Magnetization steps of spins 3/2 on a 10-site fragment of the face-centred cubic lattice

All 10 sites have spin s = 3/2. H = Σ J Sᵢ·Sⱼ over 16 bonds:
J = 1 on 1–4, 1–5, 2–4, 2–7, 2–9, 3–5, 3–8, 3–10, 4–7, 4–9, 5–8, 5–10, 6–7, 6–8, 7–9, 8–10
Bound the lowest energy E(S) of each total spin. With M the total Sᶻ, which M are provably the ground state's in H − hM?

Bounds on E(S) are rounded outwards (lower ones down, upper ones up), and the largest ε is rounded up. Gaps, steps and percentages come from the printed numbers.

The polarized state has E(15) = 16×2.25 = 36. A magnon Σ uᵢS⁻ᵢ lowers this by ε if εuᵢ = Σⱼ J sⱼ(uᵢ − uⱼ). Here Σⱼ J sⱼ is 3 on {1,6}, 4.5 on {2,3,9,10} and 6 on {4,5,7,8}, which leads to ε(ε − 3)(ε − 6)²(ε − 15/2)²(ε² − (15/2)ε + 9/2)(ε² − (21/2)ε + 18) = 0. The largest ε is the top root of ε² − (21/2)ε + 18, just under 8.3424. With each spin split into 2s spins 1/2, magnons are bosons whose hard cores and SᶻSᶻ repulsion (J > 0) only raise the energy, so E(15 − k) ≥ 36 − 8.3424k, and ε is the saturation field.

For S = 4, split H − M into solvable pieces, whose minima add up to a lower bound. S(A) sums the spins on the sites A, and a ⊗ b → c gives the sizes of two spins and of their sum. M′ is a piece's own M:
  S₁·S(4,5) is least at 3/2 ⊗ 3 → 3/2: −6; likewise S₆·S(7,8)
  0.5 S(2,4,7,9)² − M′ is least at spin 0: 0.5×0 − 1×0 = 0; likewise S(3,5,8,10)²
The pieces' fields total 0 on 1, 6; 1 on 2, 3, 4, 5, 7, 8, 9, 10. The field missing on single spins costs at most 2×1×(3/2) = 3. Subtract the squares' s(s+1) terms, 15. The sum is −2×6 − 3 − 15 = −30, so at M = S, E(S) ≥ −30 + S.

A moment bound minimizes ⟨H⟩ requiring only ⟨O†O⟩ ≥ 0 for spin polynomials O of a given degree (at degree 3, scalars and vectors on connected sites), and that S² acts as S(S+1) in the moments used. From degree 2 it also uses two facts about a sector's lowest state: ⟨[H, Sᵢ·Sⱼ×Sₖ]⟩ = 0, and ⟨[O, [H, O]]⟩ ≥ 0 for O = Σ c Sᵢ·Sⱼ. At S = 4 the sizes are 11 (<0.1 s), 164 (0.1 s) and 590 (0.6 s) moments. Certified bounds on E(S), with the pieces retuned for each S:
S | multiplets | magnons ≥ | pieces ≥ | degree 1 ≥ | degree 2 ≥ | degree 3 ≥ | trial ≤
14 | 9 | 27.657 | 27.000 | 14.954 | 27.447 | 27.657 | 27.658
13 | 45 | 19.315 | 18.000 | 7.545 | 19.520 | 19.764 | 19.786
12 | 165 | 10.972 | 10.000 | 0.764 | 12.220 | 12.493 | 12.556
11 | 485 | 2.630 | 2.000 | −5.384 | 5.549 | 5.835 | 5.906
10 | 1197 | −5.712 | −4.000 | −10.896 | −0.490 | −0.202 | −0.104
9 | 2553 | −14.055 | −10.000 | −15.763 | −5.892 | −5.600 | −5.500
8 | 4785 | −22.397 | −15.000 | −19.975 | −10.650 | −10.343 | −10.230
7 | 7965 | −30.740 | −19.750 | −23.516 | −14.756 | −14.428 | −14.318
6 | 11,845 | −39.082 | −22.875 | −26.359 | −18.178 | −17.844 | −17.720
5 | 15,753 | −47.424 | −25.000 | −28.463 | −20.876 | −20.575 | −20.463
4 | 18,657 | −55.767 | −26.000 | −29.738 | −22.836 | −22.594 | −22.459
3 | 19,425 | −64.109 | −27.000 | −30.001 | −23.977 | −23.850 | −23.820
2 | 17,225 | −72.452 | −27.000 | −30.001 | −24.405 | −24.216 | −24.002
1 | 11,925 | −80.794 | −27.000 | −30.001 | −24.693 | −24.532 | −24.356
0 | 4269 | −89.136 | −27.000 | −30.001 | −24.945 | −24.898 | −24.892

Relative to the spectrum's width, about 36 + 24.892 = 60.892, the worst gaps to the trial energies are 106% for magnons (at S = 0), 8.9% for pieces (at S = 7), 21% for degree 1 (at S = 14), 0.75% for degree 2 (at S = 6) and 0.35% for degree 3 (at S = 2).

M = S is lowest wherever its trial energy − hS is below the lower bound − hS′ of every other spin S′. That proves these steps below saturation:
  M = 0 between h = 0 and (−24.216 + 24.892)/2 = 0.338
  M = 3 between h = −23.82 + 24.216 = 0.396 and −22.594 + 23.82 = 1.226
  M = 4 between h = −22.459 + 23.85 = 1.391 and −20.575 + 22.459 = 1.884
  M = 5 between h = −20.463 + 22.594 = 2.131 and −17.844 + 20.463 = 2.619
  M = 6 between h = −17.72 + 20.575 = 2.855 and −14.428 + 17.72 = 3.292
  M = 7 between h = −14.318 + 17.844 = 3.526 and −10.343 + 14.318 = 3.975
  M = 8 between h = −10.23 + 14.428 = 4.198 and −5.6 + 10.23 = 4.63
  M = 9 between h = −5.5 + 10.343 = 4.843 and −0.202 + 5.5 = 5.298
  M = 10 between h = −0.104 + 5.6 = 5.496 and 5.835 + 0.104 = 5.939
  M = 11 between h = 5.906 + 0.202 = 6.108 and 12.493 − 5.906 = 6.587
  M = 12 between h = 12.556 − 5.835 = 6.721 and 19.764 − 12.556 = 7.208
  M = 13 between h = 19.786 − 12.493 = 7.293 and 27.657 − 19.786 = 7.871
  M = 14 between h = 27.658 − 19.764 = 7.894 and 36 − 27.658 = 8.342
The widest of these, at 1/5 of the full M, spans 9.9% of the saturation field. With the upper and lower bounds swapped, the same test shows that S = 1 is never lowest at any h ≥ 0. The table leaves M = 2 undecided.